Matching powers in a factorization for a sech-type well in two-dimensional hyperbolic space

(a) A particle in two-dimensional hyperbolic space of curvature −1 has H = −∇² + V with V = 4 sech²r − (13/2) sech⁴r − (13/2) sech⁶r − (7/4) sech⁸r − (1/4) sech¹⁰r (ħ²/2m = 1), where r is the distance from a fixed point. E₀ is its lowest energy. Choose the factorization so as to cancel as much of V as possible. Does it give E₀ exactly?
(b) As in (a), with V = 9 sech²r − (17/2) sech⁴r − (21/2) sech⁶r − (11/4) sech⁸r − (1/4) sech¹⁰r.

Bounds are rounded outwards (lower ones down, upper ones up). Percentages come from the rounded numbers as printed.

(a) The ground state has no node, so work among radial states. Here ∇²ψ = ψ″ + ψ′ coth r, with weight sinh r. Put y = sech²r ∈ (0, 1], so that y′ = −2y tanh r, tanh²r = 1 − y and V = 4y − 13y²/2 − 13y³/2 − 7y⁴/4 − y⁵/4.

For real W(r), integrating ‖ψ′ + Wψ‖² by parts gives H = A†A + U, with A = d/dr + W and U = V + div W − W², where div W = W′ + W coth r. As A†A ≥ 0, E₀ ≥ inf U, and a number lies under U if the difference can be written with no negative term. Take W = (k + by + ay²) tanh r, and cancel the coefficients in U of
  y⁵: a² − 1/4 = 0, take a = 1/2
  y⁴: −a² + 2ab − 7/4 = b − 2 = 0, so b = 2
  y³: −2ab + 2ak + b² + 5a − 13/2 = k − 2 = 0, so k = 2

With W = (2 + 2y + y²/2) tanh r,
  div W = 2 + 9y²/2 + 5y³/2 and W² = 4 + 4y − 2y² − 4y³ − 7y⁴/4 − y⁵/4
  U = −2
is constant. A annihilates χ = exp(−∫W), and W → 2 as r → ∞, so χ is normalizable. So E₀ = −2 exactly.

For comparison: take ψ = (1 + 2y)φ with φ = (sech r)^(5/2), so that ψ′/φ = (−5/2 − 9y) tanh r. Averaging over the normalized φ², ⟨yⁿ⁺¹⟩/⟨yⁿ⟩ = (n + 2)/(n + 3), so ⟨y⟩ = 2/3, ⟨y²⟩ = 1/2, ⟨y³⟩ = 2/5, ⟨y⁴⟩ = 1/3, ⟨y⁵⟩ = 2/7, ⟨y⁶⟩ = 1/4 and ⟨y⁷⟩ = 2/9. Then
  norm = ⟨1 + 4y + 4y²⟩ = 1 + 8/3 + 2 = 17/3
  kinetic = ⟨25/4 + 155y/4 + 36y² − 81y³⟩ = 25/4 + 155/6 + 18 − 162/5 = 1061/60
  potential = ⟨4y + 19y²/2 − 33y³/2 − 215y⁴/4 − 133y⁵/4 − 8y⁶ − y⁷⟩ = 8/3 + 19/4 − 33/5 − 215/12 − 19/2 − 2 − 2/9 = −1297/45
and E₀ ≤ (1061/60 − 1297/45)/(17/3) = −401/204 < −1.9656. That is too high by 1.5% of the binding energy (2.25 below the continuum at 1/4).

(b) Put y = sech²r ∈ (0, 1], so that y′ = −2y tanh r, tanh²r = 1 − y and V = 9y − 17y²/2 − 21y³/2 − 11y⁴/4 − y⁵/4.

Take W = (k + by + ay²) tanh r, and cancel the coefficients in U of
  y⁵: a² − 1/4 = 0, take a = 1/2
  y⁴: −a² + 2ab − 11/4 = b − 3 = 0, so b = 3
  y³: −2ab + 2ak + b² + 5a − 21/2 = k − 2 = 0, so k = 2

With W = (2 + 3y + y²/2) tanh r,
  div W = 2 − y + 15y²/2 + 5y³/2 and W² = 4 + 8y − y² − 8y³ − 11y⁴/4 − y⁵/4
  U = −2
is constant. A annihilates χ = exp(−∫W), and W → 2 as r → ∞, so χ is normalizable. So E₀ = −2 exactly.

For comparison: the state ψ = (sech r)^a has ⟨yⁿ⁺¹⟩/⟨yⁿ⟩ = (2a + 2n − 1)/(2a + 2n + 1), and kinetic energy 2a²/(2a + 1). So ⟨H⟩ = 2a²/(2a + 1) + 9(2a − 1)/(2a + 1) − 17(2a − 1)/(2(2a + 3)) − 21(2a − 1)/(2(2a + 5)) − 11(2a − 1)/(4(2a + 7)) − (2a − 1)/(4(2a + 9)), which has a minimum near a = 4.31, and a = 4 gives E₀ ≤ 32/9 + 7 − 119/22 − 147/26 − 77/60 − 7/68 < −1.8936. That is too high by 4.7% of the binding energy (2.25 below the continuum at 1/4).